The best shape of cluster for the t–J model on the square-octagon lattice at n = 3/4

Spin-½ electrons move on an infinite two-dimensional lattice with sites A, B, C and D in each cell, and the operators c are projected so that no site is doubly occupied. Each cell's bonds, with the far end's cell offset in brackets, are of two types:
  α (in squares): A–B, A–D, B–C, C–D
  β (between squares): A–C(1,0), B–D(0,1)
Each site has three bonds.

  H = Σ_bonds [−t T_ij + J(S_i·S_j − (1/4) n_i n_j)],

with T_ij = Σ_σ (c†_iσ c_jσ + h.c.), n_i = n_i↑ + n_i↓ and S_i the spin at i. Here t = 1 and J = 0.2. There are n = 3/4 electrons per site, or 3 per cell, and e is the ground-state energy per site.

Which of these clusters of six sites gives the highest lower bound on e? Sites are named by position, so B10 is site B of cell (1,0).
  (a) A00 B00 A01 B01 D01 D02
  (b) A00 B00 C00 B10 C10 D11
  (c) A01 B10 A11 C11 D11 C21
  (d) A00 B00 C00 D01 B10 C10
  (e) A00 B00 C00 A01 D01 C10
  (f) A00 B00 C00 A01 C01 D01
  (g) A00 B00 C00 D00 A01 D01
  (h) A00 A10 B10 C10 D10 C20
  (i) A00 B00 C00 D00 D01 C10

Bounds are rounded outwards (lower ones down, upper ones up). Gaps come from the printed numbers.

Averaging a ground state over the lattice's symmetries keeps its energy and gives equivalent terms equal means. All sites are equivalent. So if a cluster operator h has the same total coefficient, for each type of term, as one cell of H − μ Σ n_i, then 4e − 3μ = ⟨h⟩, which is at least the lowest level λ of h over all sectors of particle number and Sᶻ. Each bound has its own best μ, and a cluster's means refer to a mixture of the lowest states of h with the right density. A cell has four α bonds and two β bonds, so with the sites numbered as listed, equal weights are:
cluster | bonds | shape | weight of a bond (α, β) | of a site
(a) | α 12 34 35, β 25 46 | path | 4/3, 1 | 2/3
(b) | α 12 23 45, β 15 46 | path | 4/3, 1 | 2/3
(c) | α 35 45, β 14 25 36 | tree | 2, 2/3 | 2/3
(d) | α 12 23 56, β 16 24 | tree | 4/3, 1 | 2/3
(e) | α 12 23 45, β 16 25 | tree | 4/3, 1 | 2/3
(f) | α 12 23 46 56, β 26 | tree | 1, 2 | 2/3
(g) | α 12 14 23 34 56, β 26 | 4-ring, two dangling sites | 4/5, 2 | 2/3
(h) | α 23 25 34 45, β 14 26 | 4-ring, two dangling sites | 1, 1 | 2/3
(i) | α 12 14 23 34, β 16 25 | 4-ring, two dangling sites | 1, 1 | 2/3

Upper bounds come from trial states. Uncorrelated sites, filled at random, have energy −27/640. A Fermi sea with one fixed spin direction on each site (a net spin of 0.38 per site) gives e ≤ −0.5771. Separate strips holding 11/12 of the bonds, in matrix-product states of bond dimension 120, give e ≤ −0.6024. A gap is the distance from a lower bound to −0.6024, relative to the energy −27/640 + 0.6024 ≈ 0.5602 gained over the uncorrelated sites.

Each bound is at its best μ. N lists the particle numbers in one optimal mixture, with uncertified probabilities.
cluster | equal weights | optimized weights | gap | N | seconds
(a) | −0.8413 | −0.8083 | 37% | 4 (0.50), 5 (0.50) | 0.2
(b) | −0.8453 | −0.8104 | 37% | 4 (0.50), 5 (0.50) | 0.2
(c) | −0.8992 | −0.7772 | 31% | 4 (0.50), 5 (0.50) | 0.2
(d) | −0.8434 | −0.7808 | 32% | 4 (0.50), 5 (0.50) | 0.2
(e) | −0.8329 | −0.7753 | 31% | 4 (0.50), 5 (0.50) | 0.2
(f) | −0.8531 | −0.7661 | 29% | 4 (0.50), 5 (0.50) | <0.1
(g) | −0.8306 | −0.7378 | 24% | 4 (0.50), 5 (0.50) | 0.2
(h) | −0.7723 | −0.7317 | 23% | 4 (0.50), 5 (0.50) | 0.1
(i) | −0.7670 | −0.7249 | 22% | 4 (0.50), 5 (0.50) | 0.2

Cluster (i) is best either way. Here a cluster with more bonds always gives the better optimized bound. Reweighting helps (c) most, by 0.1220.

The weights of (b), at μ = 1.85, round to
  h = −1.58 T_12 − 0.89 T_23 − 1.53 T_45 − 1.45 T_15 − 0.55 T_46 + 0.4 S_1·S_2 + 0.16 S_2·S_3 + 0.24 S_4·S_5 + 0.32 S_1·S_5 + 0.08 S_4·S_6 + 0.06 n_1 n_2 − 0.19 n_2 n_3 − 0.07 n_4 n_5 − 0.06 n_1 n_5 − 0.04 n_4 n_6 − 1.96 n_1 − 1.55 n_2 − 0.39 n_3 − 1.32 n_4 − 1.87 n_5 − 0.31 n_6.
With 0, 1, 2, … electrons the lowest levels are about 0.00, −4.27, −7.10, −8.29, −8.791, −8.792, −8.26. The proved minimum gives e ≥ [−8.7921 + 1.85 × 3]/4 ≥ −0.8106. A separate certificate, not shown, has less rounded coefficients, and its own minimum over all particle numbers gives −0.8104.

The weights of (h), at μ = 1.66, round to
  h = −4(T_23 + T_25 + T_34 + T_45)/4 − 2(T_14 + T_26)/2 + 0.8(S_2·S_3 + S_2·S_5 + S_3·S_4 + S_4·S_5)/4 + 0.4(S_1·S_4 + S_2·S_6)/2 − 0.2(n_2 n_3 + n_2 n_5 + n_3 n_4 + n_4 n_5)/4 − 0.1(n_1 n_4 + n_2 n_6)/2 − 0.97(n_1 + n_6)/2 − 3.62(n_2 + n_4)/2 − 2.05(n_3 + n_5)/2.
The levels are about 0.00, −3.65, −6.37, −7.38, −7.906, −7.907, −7.43. The proved minimum gives e ≥ [−7.9072 + 1.66 × 3]/4 = −0.7318. A separate certificate with less rounded coefficients gives −0.7317.

For (i), at μ = 1.64, h is the sum over rows of the coefficient times the average of the operators.
operators | equal share | mean at equal shares (uncertified) | optimized coefficient, rounded
T_ij on α bonds, total −4:
  T_12 | 1/4 | 0.49 | −1.61
  T_14, T_23 | 1/2 | 0.52 | −1.7
  T_34 | 1/4 | 0.48 | −0.69
S_i·S_j on α bonds, total 0.8:
  S_1·S_2 | 1/4 | −0.02 | 0.27
  S_1·S_4, S_2·S_3 | 1/2 | −0.04 | 0.33
  S_3·S_4 | 1/4 | −0.06 | 0.2
n_i n_j on α bonds, total −0.2:
  n_1 n_2 | 1/4 | 0.38 | −0.34
  n_1 n_4, n_2 n_3 | 1/2 | 0.41 | 0.16
  n_3 n_4 | 1/4 | 0.46 | −0.02
n_i, total −6.56:
  n_1, n_2 | 1/3 | 0.65 | −3.82
  n_3, n_4 | 1/3 | 0.72 | −1.74
  n_5, n_6 | 1/3 | 0.88 | −1
The terms that leave no choice add −2(T_16 + T_25)/2 + 0.4(S_1·S_6 + S_2·S_5)/2 − 0.1(n_1 n_6 + n_2 n_5)/2.
The levels are about 0.00, −4.09, −6.37, −7.32, −7.818, −7.823, −7.40. The proved minimum gives e ≥ [−7.8228 + 1.64 × 3]/4 = −0.7257. A separate certificate with less rounded coefficients gives −0.7249. Equal weights let ⟨n_5⟩ exceed ⟨n_1⟩ by 0.23, and the optimum brings both to about 0.75.

The gap 0.1225 of (i) splits among the terms of H by the difference of their uncertified means:
term | coefficient per site | mean in the bound | in the best trial state | part of the gap
T_ij on α bonds | −1 | 0.412 | 0.359 | 0.053
T_ij on β bonds | −0.5 | 0.468 | 0.335 | 0.067
S_i·S_j on α bonds | 0.2 | −0.084 | −0.141 | −0.011
n_i n_j on α bonds | −0.05 | 0.525 | 0.531 | −0.0003
S_i·S_j on β bonds | 0.1 | −0.229 | −0.079 | 0.015
n_i n_j on β bonds | −0.025 | 0.511 | 0.528 | −0.0004

Two shapes can share H, each adding its own λ. Pairing (i) with (a), (b), (c), (d), (e), (f), (g) or (h) gains nothing at this precision.

Result: −0.7249 ≤ e ≤ −0.6024, a gap of 22%. The lower bound comes from the separate certificate for cluster (i). The best mean-field energy found, −0.5771, is too high by 0.0253 to 0.1478.

With J set to zero, the optimized bounds become (a) −0.6959, (b) −0.6970, (c) −0.6860, (d) −0.6879, (e) −0.6839, (f) −0.6751, (g) −0.6644, (h) −0.6625 and (i) −0.6546, so the lead is unchanged.